# A lower bound from local energies: one C–C π bond and one C–H σ bond of silylacetylene

Silylacetylene (C₂H₄Si, SMILES C#C[SiH3], with its heavy atoms numbered from the left). Bond lengths in Å: C1–C2 1.20; C1–H4 1.05. We keep 4 electrons in 4 atom-centred combinations of RHF/cc-pVDZ orbitals, and freeze the other 26. They are 1 = sp(C1→H4), 2 = s(H4), 3 = p(C1), 4 = p(C2). Only the Coulomb integrals (pp|qq) and the larger exchange integrals (pq|pq) are kept, and the mean field of the others is included in h.

H = Σ h_pq E_pq + ½ Σ (pq|rs) (E_pq E_rs − δ_qr E_ps), where E_pq = a†_p↑ a_q↑ + a†_p↓ a_q↓. It is defined by these rounded integrals, in units of 10 millihartree, with h_pq = h_qp and (pq|rs) = (qp|rs) = (rs|pq). Any others are zero.
h11 = −200, h22 = −147, h33 = −171, h44 = −126, h12 = −44, h34 = −19
(11|11) = 85, (11|22) = 52, (11|33) = 63, (11|44) = 31, (22|22) = 83, (22|33) = 39, (22|44) = 21, (33|33) = 62, (33|44) = 35, (44|44) = 63
(13|13) = 8

Proved bounds are rounded outwards, and the gaps between them come from the printed numbers. Means, estimates and other approximate numbers below are rounded one at a time, so a list of them can miss its exact total in the last digit, and one that shows as zero may just be small. The bounds and gains that are used to compare choices come from unrounded coefficients, so a proof with rounded ones can differ from them. Choices that are combined are tuned again together, so their gains do not simply add.

The aim is to bound the lowest energy E with two up and two down electrons from below, using only a guess at the sizes of the ground state's amplitudes.

## A trial state

For an upper bound use a Gutzwiller state ψ. Start from the determinant with these molecular orbitals, given as unnormalized combinations of orbitals 1 to 4:
two electrons in each of (5, 4, 0, 0) and (0, 0, 19, 20)
Expand it in occupations of the original orbitals, and multiply each term by g_p for every doubly occupied p, with g = (0.85, 0.85, 0.7, 0.7).
Let z1 be the number of electrons in orbital 1 minus one, m1 its up electrons minus its down electrons, and so on. Summing exactly over the determinants of ψ gives, after rounding,
⟨z⟩ ≈ (0.19, −0.19, −0.03, 0.03)
⟨z²⟩ ≈ (0.44, 0.44, 0.33, 0.33)
The off-diagonal elements of h contribute −121.084 to its energy and the rest of H −387.907, both rounded up, so E ≤ −508.99.

## One square for each pair of determinants

Choose any positive number u_I for each determinant I. If H connects I and J by the element t, take the vector v = u_J |I⟩ ± u_I |J⟩, with the sign of t. The nonnegative operator |t| v v†/(u_I u_J) has that same element, and has |t| u_J/u_I and |t| u_I/u_J on its diagonal. Subtracting one of these for every such pair leaves a diagonal operator, with the values
e_I = H_II − Σ_J |H_IJ| u_J/u_I, summed over J ≠ I.
So E is at least the lowest of these local energies, which is Barta's inequality. The off-diagonal elements of H are the h_pq, for an electron that moves between p and q, and the exchange integrals (pq|pq), for two opposite spins that change places or a pair that moves. Measure the local energies from −411, the lowest H_II, and write a determinant by what each orbital holds.

Taking every u = 1 gives Gershgorin's bound.

The lowest local energies are those of these determinants, and of any with the same sum:
|↑↓↑↓⟩: 0 − 2·44 − 2·19 = −126
|↑↓↓↑⟩: 8 − 2·44 − 2·19 − 8 = −126
|20↑↓⟩: 14 − 2·44 − 2·19 = −112
So E ≥ −411 − 126 = −537. The mean local energy, weighted by u², is about −49.14.
That mean is the energy of u itself when the signs are ignored, so no choice of u can give a bound above it.

## Improving the guess

Raising u for a determinant raises its own local energy and lowers its neighbours'. So u should grow where the local energy is lowest. Take u to be a product of factors g^f, like a Jastrow factor, where each f is a simple function of the occupations. These are the families to try:
- each orbital's charge: z1, z2, z3, z4
- Gutzwiller factors: z1², z2², z3², z4²
- spins across the strong hops: m1 m2, m3 m4
- charges across the strong hops: z1 z2, z3 z4
- both ends of a strong hop charged: z1² z2², z3² z4²
- other pairs of charges: z1 z3, z1 z4, z2 z3, z2 z4
- other coupled spins: m1 m3
A family is promising if it accounts for much of the variation in the local energy. So each round shows the share of its variance, weighted by u², that a least-squares fit gains from the family. But the bound depends only on the lowest local energies, so a family helps only if it tells those determinants from their neighbours. The last column is the lowest local energy with that family added, when all the g are tuned to make it highest (computed, not proved). We take the best by that column, for up to four rounds. After each choice we tune the g with a preference for values near 1, round them, and then adjust them in steps of 0.01 to raise the bound. That preference, as well as the rounding, can leave the bound below the value in the table.

## Round 1

| family | share of the variance | lowest local energy |
| --- | --- | --- |
| each orbital's charge | 6% | −126.0 |
| Gutzwiller factors | 17% | −115.0 |
| spins across the strong hops | 49% | −115.0 |
| charges across the strong hops | 37% | −116.4 |
| both ends of a strong hop charged | 0% | −115.0 |
| other pairs of charges | 68% | −126.0 |
| other coupled spins | 7% | −126.0 |

Take Gutzwiller factors. Tuning, rounding and adjusting the g gives
u = 0.96^(z1²) · 0.96^(z2²) · 0.95^(z3²) · 0.94^(z4²)

The lowest local energies are those of these determinants, and of any with the same sum, where the ratios are shown rounded:
|↑↓↑↓⟩: 0 − 88·0.9216 − 38·0.8930 ≈ −115.03
|20↑↓⟩: 14 − 88·1.0851 − 38·0.8930 ≈ −115.42
|2002⟩: 31 − 88·1.085 − 38·1.120 − 8·1.000 ≈ −115.04
So E ≥ −411 − 115.43 = −526.43. The mean local energy, weighted by u², is about −51.11.

## Round 2

| family | share of the variance | lowest local energy |
| --- | --- | --- |
| each orbital's charge | 6% | −106.6 |
| spins across the strong hops | 43% | −115.0 |
| charges across the strong hops | 53% | −111.8 |
| both ends of a strong hop charged | 17% | −115.0 |
| other pairs of charges | 54% | −108.1 |
| other coupled spins | 9% | −115.0 |

Take each orbital's charge. Tuning, rounding and adjusting the g gives
u = 0.92^(z1²) · 0.92^(z2²) · 0.91^(z3²) · 0.9^(z4²) · 1.07^(z1) · 0.92^(z2) · 0.96^(z3) · 1.07^(z4)

The lowest local energies are those of these determinants, and of any with the same sum, where the ratios are shown rounded:
|↑↓↑↓⟩: 0 − 44·0.984 − 44·0.728 − 19·0.913 − 19·0.735 ≈ −106.64
|↑↓↓↑⟩: 8 − 44·0.984 − 44·0.728 − 19·0.913 − 19·0.735 − 8·1.000 ≈ −106.64
|20↑↓⟩: 14 − 88·1.01585 − 19·0.91284 − 19·0.73480 ≈ −106.70
So E ≥ −411 − 106.7 = −517.7. The mean local energy, weighted by u², is about −53.98.

## Round 3

| family | share of the variance | lowest local energy |
| --- | --- | --- |
| spins across the strong hops | 46% | −106.6 |
| charges across the strong hops | 58% | −103.7 |
| both ends of a strong hop charged | 20% | −106.6 |
| other pairs of charges | 59% | −100.5 |
| other coupled spins | 10% | −106.6 |

Take other pairs of charges. Tuning, rounding and adjusting the g gives
u = 0.91^(z1²) · 0.91^(z2²) · 0.84^(z3²) · 0.84^(z4²) · 1.12^(z1) · 0.92^(z2) · 0.98^(z3) · 1.01^(z4) · 1.59^(z1 z3) · 1.64^(z1 z4) · 1.64^(z2 z3) · 1.59^(z2 z4)

The lowest local energies are those of these determinants, and of any with the same sum, where the ratios are shown rounded:
|↑↓↑↓⟩: 0 − 44·1.00812 − 44·0.68023 − 19·0.72720 − 19·0.68464 ≈ −101.11
|↑↓↓↑⟩: 8 − 44·1.00812 − 44·0.68023 − 19·0.72720 − 19·0.68464 − 8·1.00000 ≈ −101.11
|2002⟩: 31 − 88·0.93238 − 38·1.29257 − 8·0.10584 ≈ −101.01
So E ≥ −411 − 101.12 = −512.12. The mean local energy, weighted by u², is about −70.84.

## Round 4

| family | share of the variance | lowest local energy |
| --- | --- | --- |
| spins across the strong hops | 53% | −100.5 |
| charges across the strong hops | 0% | −100.5 |
| both ends of a strong hop charged | 1% | −100.5 |
| other coupled spins | 13% | −100.5 |

None of these beats the previous table's best by more than 2 millihartree, so stop.

## Where the slack is

The bound is about 3.13 below the upper bound. In ψ the squares account for 1.72 of that, and local energies above the lowest for 1.41. A perfect u would give about −509.29 (computed, not proved), which is the lowest energy if every off-diagonal element of H is made negative. That is E itself, to these digits, so the fermions' signs cost nothing here.

## Result

So −512.12 ≤ E ≤ −508.99 is proved for this Hamiltonian. The window is 3.13 wide (about 31 millihartree). Diagonalizing in floating point gives E ≈ −509.29, which isn't part of the proof.

# The same method for 6 electrons in 5 orbitals of methanediol with its C–H6 bond stretched to 1.45 Å

Methanediol (CH₄O₂, SMILES OCO, with its heavy atoms numbered from the left), with its C–H6 bond stretched from 1.10 to 1.45 Å. Bond lengths in Å: C–O3 1.39. We keep 6 electrons in 5 atom-centred combinations of RHF/def2-SVP orbitals, and freeze the other 20. They are 1 = sp(C→O3), 2 = sp(O3→C), 3 = sp(C→H6), 4 = s(H6), 5 = p(O3). Only the Coulomb integrals (pp|qq) and the larger exchange integrals (pq|pq) are kept, and the mean field of the others is included in h. Off-diagonal elements of h that are smaller than 30 millihartree are dropped.

H = Σ h_pq E_pq + ½ Σ (pq|rs) (E_pq E_rs − δ_qr E_ps), where E_pq = a†_p↑ a_q↑ + a†_p↓ a_q↓. It is defined by these rounded integrals, in units of 5 millihartree, with h_pq = h_qp and (pq|rs) = (qp|rs) = (rs|pq). Any others are zero.
h11 = −544, h22 = −711, h33 = −497, h44 = −370, h55 = −612, h12 = −98, h13 = −12, h23 = −9, h34 = −47, h35 = 17
(11|11) = 156, (11|22) = 109, (11|33) = 123, (11|44) = 63, (11|55) = 85, (22|22) = 208, (22|33) = 77, (22|44) = 48, (22|55) = 154, (33|33) = 151, (33|44) = 83, (33|55) = 65, (44|44) = 143, (44|55) = 44, (55|55) = 153
(13|13) = 12, (25|25) = 15

The aim is to bound the lowest energy E with three up and three down electrons from below, using only a guess at the sizes of the ground state's amplitudes.

## A trial state

For an upper bound use a Gutzwiller state ψ. Start from the determinant with these molecular orbitals, given as unnormalized combinations of orbitals 1 to 5:
two electrons in each of (31, 50, 2, −2, 0), (1, 0, 38, 50, −1) and (0, 0, −3, 3, 50)
Expand it in occupations of the original orbitals, and multiply each term by g_p for every doubly occupied p, with g = (1, 0.7, 0.95, 0.55, 0.7).
Summing exactly over the determinants of ψ gives, after rounding,
⟨z⟩ ≈ (−0.25, 0.24, 0.01, 0.01, 0.98)
⟨z²⟩ ≈ (0.45, 0.45, 0.35, 0.34, 0.98)
The off-diagonal elements of h contribute −281.96 to its energy and the rest of H −1975.85, both rounded up, so E ≤ −2257.81.

## One square for each pair of determinants

The off-diagonal elements of H are the h_pq, for an electron that moves between p and q, and the exchange integrals (pq|pq), for two opposite spins that change places or a pair that moves. Measure the local energies from −2025, the lowest H_II, and write a determinant by what each orbital holds.

Taking every u = 1 gives Gershgorin's bound.

The lowest local energies are those of these determinants, and of any with the same sum:
|↑↓↑↓2⟩: 4 − 2·98 − 2·47 − 2·9 − 17 = −321
|02↑↓2⟩: 10 − 2·98 − 2·47 − 17 − 12 − 9 = −318
|↑↓↓↑2⟩: 16 − 2·98 − 2·47 − 3·12 − 17 = −327
So E ≥ −2025 − 327 = −2352. The mean local energy, weighted by u², is about −86.04.

## Improving the guess

Take u to be a product of factors g^f, like a Jastrow factor, where each f is a simple function of the occupations. These are the families to try:
- each orbital's charge: z1, z2, z3, z4, z5
- Gutzwiller factors: z1², z2², z3², z4², z5²
- spins across the strong hops: m1 m2, m3 m4
- charges across the strong hops: z1 z2, z3 z4
- both ends of a strong hop charged: z1² z2², z3² z4²
- other pairs of charges: z1 z3, z1 z5, z2 z3, z2 z5, z3 z5
- other coupled spins: m1 m3, m2 m3, m2 m5, m3 m5
The last column is the lowest local energy with that family added, when all the g are tuned to make it highest (computed, not proved).

## Round 1

| family | share of the variance | lowest local energy |
| --- | --- | --- |
| each orbital's charge | 52% | −314.8 |
| Gutzwiller factors | 15% | −297.3 |
| spins across the strong hops | 17% | −297.1 |
| charges across the strong hops | 24% | −307.9 |
| both ends of a strong hop charged | 5% | −305.9 |
| other pairs of charges | 27% | −315.5 |
| other coupled spins | 3% | −319.3 |

Take spins across the strong hops. Tuning, rounding and adjusting the g gives
u = 0.99^(m1 m2) · 0.82^(m3 m4)

The lowest local energies are those of these determinants, and of any with the same sum, where the ratios are shown rounded:
|02↑↓2⟩: 10 − 196·1.0101 − 132·0.8200 ≈ −296.22
|↑↓↓↑2⟩: 16 − 196·0.9900 − 111·0.8200 − 24·0.8118 − 12·0.6590 ≈ −296.45
|02202⟩: 51 − 196·1.0101 − 94·1.2195 − 36·1.0000 ≈ −297.61
So E ≥ −2025 − 297.62 = −2322.62. The mean local energy, weighted by u², is about −95.12.

## Round 2

| family | share of the variance | lowest local energy |
| --- | --- | --- |
| each orbital's charge | 50% | −269.2 |
| Gutzwiller factors | 7% | −284.3 |
| charges across the strong hops | 29% | −278.1 |
| both ends of a strong hop charged | 3% | −282.6 |
| other pairs of charges | 26% | −269.1 |
| other coupled spins | 2% | −290.3 |

Take other pairs of charges. Tuning, rounding and adjusting the g gives
u = 0.89^(m1 m2) · 0.77^(m3 m4) · 1.18^(z1 z3) · 1.07^(z1 z5) · 1.32^(z2 z3) · 1.3^(z2 z5) · 0.89^(z3 z5)

The lowest local energies are those of these determinants, and of any with the same sum, where the ratios are shown rounded:
|↑↓↑↓2⟩: 4 − 98·1.08131 − 98·0.73254 − 47·0.86517 − 47·0.68530 − 17·0.77000 − 9·0.75833 − 9·0.35543 ≈ −269.74
|02202⟩: 51 − 196·0.82672 − 94·1.30445 − 24·1.07474 − 12·0.82954 ≈ −269.40
|02022⟩: 97 − 196·1.0345 − 94·1.2930 − 34·0.8194 − 18·0.7658 ≈ −268.95
So E ≥ −2025 − 269.75 = −2294.75. The mean local energy, weighted by u², is about −107.60.

## Round 3

| family | share of the variance | lowest local energy |
| --- | --- | --- |
| each orbital's charge | 43% | −250.5 |
| Gutzwiller factors | 8% | −263.8 |
| charges across the strong hops | 28% | −260.1 |
| both ends of a strong hop charged | 1% | −261.7 |
| other coupled spins | 2% | −264.3 |

Take each orbital's charge. Tuning, rounding and adjusting the g gives
u = 0.84^(m1 m2) · 0.78^(m3 m4) · 1.53^(z1 z3) · 0.88^(z1 z5) · 1.64^(z2 z3) · 0.71^(z2 z5) · 1.14^(z3 z5) · 0.69^(z1) · 1.14^(z2) · 0.66^(z3) · 0.79^(z4) · 2.48^(z5)

The lowest local energies are those of these determinants, and of any with the same sum, where the ratios are shown rounded:
|02↑↓2⟩: 10 − 196·0.89308 − 47·0.79629 − 47·0.76405 − 17·0.27578 − 12·0.38383 − 9·0.47390 ≈ −251.94
|022↑↓⟩: 23 − 196·0.6722 − 17·3.6261 − 47·1.1167 − 12·1.2504 − 12·0.7608 − 12·0.4064 ≈ −251.89
|22020⟩: 162 − 94·2.3575 − 15·7.5847 − 24·1.8527 − 12·1.4663 − 18·0.9047 ≈ −251.72
So E ≥ −2025 − 251.94 = −2276.94. The mean local energy, weighted by u², is about −184.14.

## Round 4

| family | share of the variance | lowest local energy |
| --- | --- | --- |
| Gutzwiller factors | 45% | −240.6 |
| charges across the strong hops | 35% | −243.3 |
| both ends of a strong hop charged | 18% | −243.9 |
| other coupled spins | 27% | −242.7 |

Take Gutzwiller factors. Tuning, rounding and adjusting the g gives
u = 0.47^(m1 m2) · 0.65^(m3 m4) · 2.97^(z1 z3) · 1.24^(z1 z5) · 3.16^(z2 z3) · 1.01^(z2 z5) · 2.45^(z3 z5) · 0.72^(z1) · 1.19^(z2) · 0.45^(z3) · 1.1^(z4) · 2.36^(z5) · 1.61^(z1²) · 1.11^(z2²) · 1.92^(z3²) · 0.58^(z4²) · 1.51^(z5²)

The lowest local energies are those of these determinants, and of any with the same sum, where the ratios are shown rounded:
|↑↓↑↓2⟩: 4 − 98·1.130735 − 98·0.623925 − 47·0.725485 − 47·0.722199 − 17·0.157593 − 9·0.224615 − 9·0.188999 ≈ −242.40
|↑↑↓↓2⟩: 16 − 12·10.7146 − 12·4.2071 − 12·2.7589 − 9·2.4067 − 9·2.0251 − 17·0.3730 ≈ −242.39
|202↑↓⟩: 372 − 196·2.0936 − 17·8.2888 − 47·0.7857 − 9·2.0311 − 9·0.8581 ≈ −242.19
So E ≥ −2025 − 242.4 = −2267.4. The mean local energy, weighted by u², is about −225.87.

## Where the slack is

The bound is about 9.59 below the upper bound. In ψ the squares account for 5.88 of that, and local energies above the lowest for 3.70. Rounding accounts for the remaining 0.01. A perfect u would make all the local energies equal, and give about −2260.21 (computed, not proved), which is the lowest energy if every off-diagonal element of H is made negative. The rest of the way to E is the price of ignoring the signs, which can't all be favourable around every loop of moves.

## Result

So −2267.40 ≤ E ≤ −2257.81 is proved for this Hamiltonian. The window is 9.59 wide (about 48 millihartree). Diagonalizing in floating point gives E ≈ −2258.52, which isn't part of the proof.

# The same method for 6 electrons in 5 orbitals of methanediol with its C–H6 bond stretched to 2.40 Å

Methanediol (CH₄O₂, SMILES OCO, with its heavy atoms numbered from the left), with its C–H6 bond stretched from 1.10 to 2.40 Å. Bond lengths in Å: C–O3 1.39. We keep 6 electrons in 5 atom-centred combinations of RHF/def2-SVP orbitals, and freeze the other 20. They are 1 = sp(C→O3), 2 = sp(O3→C), 3 = sp(C→H6), 4 = s(H6), 5 = p(O3). Only the Coulomb integrals (pp|qq) and the larger exchange integrals (pq|pq) are kept, and the mean field of the others is included in h. Off-diagonal elements of h that are smaller than 30 millihartree are dropped.

H = Σ h_pq E_pq + ½ Σ (pq|rs) (E_pq E_rs − δ_qr E_ps), where E_pq = a†_p↑ a_q↑ + a†_p↓ a_q↓. It is defined by these rounded integrals, in units of 5 millihartree, with h_pq = h_qp and (pq|rs) = (qp|rs) = (rs|pq). Any others are zero.
h11 = −516, h22 = −694, h33 = −442, h44 = −296, h55 = −602, h12 = −97, h13 = −12, h34 = −16, h35 = 16
(11|11) = 157, (11|22) = 109, (11|33) = 115, (11|44) = 44, (11|55) = 85, (22|22) = 208, (22|33) = 75, (22|44) = 37, (22|55) = 154, (33|33) = 125, (33|44) = 53, (33|55) = 64, (44|44) = 116, (44|55) = 35, (55|55) = 153
(13|13) = 10, (25|25) = 15

The aim is to bound the lowest energy E with three up and three down electrons from below, using only a guess at the sizes of the ground state's amplitudes.

## A trial state

For an upper bound use a Gutzwiller state ψ. Start from the determinant with these molecular orbitals, given as unnormalized combinations of orbitals 1 to 5:
two electrons in each of (31, 50, 2, −2, 0), (1, 0, 9, 25, −1) and (0, 0, −1, 1, 10)
Expand it in occupations of the original orbitals, and multiply each term by g_p for every doubly occupied p, with g = (1, 0.7, 0.9, 0.2, 0.7).
Summing exactly over the determinants of ψ gives, after rounding,
⟨z⟩ ≈ (−0.24, 0.25, −0.07, 0.10, 0.97)
⟨z²⟩ ≈ (0.45, 0.45, 0.20, 0.18, 0.97)
The off-diagonal elements of h contribute −215.81 to its energy and the rest of H −1880.86, both rounded up, so E ≤ −2096.67.

## One square for each pair of determinants

The off-diagonal elements of H are the h_pq, for an electron that moves between p and q, and the exchange integrals (pq|pq), for two opposite spins that change places or a pair that moves. Measure the local energies from −1915, the lowest H_II, and write a determinant by what each orbital holds.

Taking every u = 1 gives Gershgorin's bound.

The lowest local energies are those of these determinants, and of any with the same sum:
|02↑↓2⟩: 7 − 2·97 − 3·16 − 12 = −247
|↑↓↓↑2⟩: 10 − 2·97 − 3·16 − 2·12 − 10 = −266
|022↑↓⟩: 14 − 2·97 − 2·16 − 2·12 − 10 = −246
So E ≥ −1915 − 266 = −2181. The mean local energy, weighted by u², is about −47.24.

## Improving the guess

Take u to be a product of factors g^f, like a Jastrow factor, where each f is a simple function of the occupations. These are the families to try:
- each orbital's charge: z1, z2, z3, z4, z5
- Gutzwiller factors: z1², z2², z3², z4², z5²
- spins across the strong hops: m1 m2
- charges across the strong hops: z1 z2
- both ends of a strong hop charged: z1² z2²
- other pairs of charges: z1 z3, z1 z5, z2 z3, z2 z5, z3 z5
- other coupled spins: m1 m3, m2 m5, m3 m4, m3 m5
The last column is the lowest local energy with that family added, when all the g are tuned to make it highest (computed, not proved).

## Round 1

| family | share of the variance | lowest local energy |
| --- | --- | --- |
| each orbital's charge | 52% | −256.4 |
| Gutzwiller factors | 17% | −242.9 |
| spins across the strong hops | 14% | −255.7 |
| charges across the strong hops | 8% | −257.3 |
| both ends of a strong hop charged | 2% | −257.0 |
| other pairs of charges | 29% | −252.6 |
| other coupled spins | 12% | −246.7 |

Take Gutzwiller factors. Tuning, rounding and adjusting the g gives
u = 0.93^(z1²) · 1.04^(z2²) · 1.07^(z3²) · 0.44^(z4²) · 1.04^(z5²)

The lowest local energies are those of these determinants, and of any with the same sum, where the ratios are shown rounded:
|↑↓↓↑2⟩: 10 − 194·0.9672 − 24·0.9951 − 16·1.0288 − 32·0.4708 − 10·1.0000 ≈ −243.05
|022↑↓⟩: 14 − 194·1.0339 − 24·1.0049 − 16·0.9720 − 10·1.0000 − 16·0.4112 ≈ −242.83
|02↑2↓⟩: 46 − 194·1.0339 − 16·2.4318 − 32·1.1128 − 12·1.1505 ≈ −242.90
So E ≥ −1915 − 243.05 = −2158.05. The mean local energy, weighted by u², is about −66.22.

## Round 2

| family | share of the variance | lowest local energy |
| --- | --- | --- |
| each orbital's charge | 51% | −223.0 |
| spins across the strong hops | 15% | −230.4 |
| charges across the strong hops | 11% | −230.9 |
| both ends of a strong hop charged | 2% | −226.0 |
| other pairs of charges | 50% | −222.9 |
| other coupled spins | 7% | −230.6 |

Take other pairs of charges. Tuning, rounding and adjusting the g gives
u = 0.88^(z1²) · 1.04^(z2²) · 0.76^(z3²) · 0.78^(z4²) · 1.12^(z5²) · 1.46^(z1 z3) · 0.94^(z1 z5) · 1.83^(z2 z3) · 1.17^(z2 z5) · 0.87^(z3 z5)

The lowest local energies are those of these determinants, and of any with the same sum, where the ratios are shown rounded:
|022↑↓⟩: 14 − 194·0.87174 − 24·1.19290 − 16·1.46340 − 16·0.81881 − 10·0.29861 ≈ −223.25
|02022⟩: 82 − 194·1.10033 − 32·1.83954 − 32·1.02927 ≈ −223.27
|22020⟩: 144 − 32·5.1806 − 24·4.3163 − 25·3.9095 ≈ −223.11
So E ≥ −1915 − 223.27 = −2138.27. The mean local energy, weighted by u², is about −47.76.

## Round 3

| family | share of the variance | lowest local energy |
| --- | --- | --- |
| each orbital's charge | 30% | −194.1 |
| spins across the strong hops | 12% | −213.6 |
| charges across the strong hops | 4% | −218.3 |
| both ends of a strong hop charged | 3% | −215.1 |
| other coupled spins | 8% | −213.8 |

Take each orbital's charge. Tuning, rounding and adjusting the g gives
u = 0.88^(z1²) · 0.95^(z2²) · 1.24^(z3²) · 0.35^(z4²) · 1.76^(z5²) · 2.73^(z1 z3) · 1.33^(z1 z5) · 3.03^(z2 z3) · 1.04^(z2 z5) · 1.97^(z3 z5) · 0.74^(z1) · 1.24^(z2) · 0.54^(z3) · 1.3^(z4) · 1.55^(z5)

The lowest local energies are those of these determinants, and of any with the same sum, where the ratios are shown rounded:
|↑↓↓↑2⟩: 10 − 97·1.09541 − 97·0.63802 − 10·1.00000 − 16·0.53036 − 16·0.35515 − 12·0.43203 − 12·0.36980 − 16·0.24545 ≈ −195.86
|022↑↓⟩: 14 − 194·0.6432 − 16·2.8703 − 24·1.1315 − 16·0.6122 − 10·0.2045 ≈ −195.70
|02022⟩: 82 − 194·1.0132 − 32·2.0927 − 32·0.4464 ≈ −195.81
So E ≥ −1915 − 195.87 = −2110.87. The mean local energy, weighted by u², is about −131.12.

## Round 4

| family | share of the variance | lowest local energy |
| --- | --- | --- |
| spins across the strong hops | 46% | −186.1 |
| charges across the strong hops | 0% | −194.1 |
| both ends of a strong hop charged | 1% | −188.1 |
| other coupled spins | 39% | −186.7 |

Take spins across the strong hops. Tuning, rounding and adjusting the g gives
u = 1.77^(z1²) · 1.36^(z2²) · 1.15^(z3²) · 0.38^(z4²) · 1.77^(z5²) · 1.9^(z1 z3) · 1.24^(z1 z5) · 2.11^(z2 z3) · 1.44^(z3 z5) · 0.67^(z1) · 1.11^(z2) · 0.63^(z3) · 1.12^(z4) · 1.92^(z5) · 0.35^(m1 m2)

The lowest local energies are those of these determinants, and of any with the same sum, where the ratios are shown rounded:
|↑↓↑↓2⟩: 0 − 97·1.12566 − 97·0.63060 − 16·0.53951 − 16·0.35397 − 16·0.21319 ≈ −188.06
|↑↓↓↑2⟩: 10 − 97·1.12566 − 97·0.63060 − 16·0.53951 − 16·0.35397 − 12·0.40944 − 12·0.34338 − 16·0.21319 − 10·0.12250 ≈ −188.32
|↑↓↑2↓⟩: 100 − 97·1.39582 − 16·4.30794 − 97·0.50855 − 16·1.70230 − 16·0.46382 ≈ −188.31
So E ≥ −1915 − 188.33 = −2103.33. The mean local energy, weighted by u², is about −169.80.

## Where the slack is

The bound is about 6.66 below the upper bound. In ψ the squares account for 4.31 of that, and local energies above the lowest for 2.34. Rounding accounts for the remaining 0.01. A perfect u would make all the local energies equal, and give about −2097.89 (computed, not proved), which is the lowest energy if every off-diagonal element of H is made negative. The rest of the way to E is the price of ignoring the signs, which can't all be favourable around every loop of moves.

## Result

So −2103.33 ≤ E ≤ −2096.67 is proved for this Hamiltonian. The window is 6.66 wide (about 33 millihartree). Diagonalizing in floating point gives E ≈ −2097.65, which isn't part of the proof.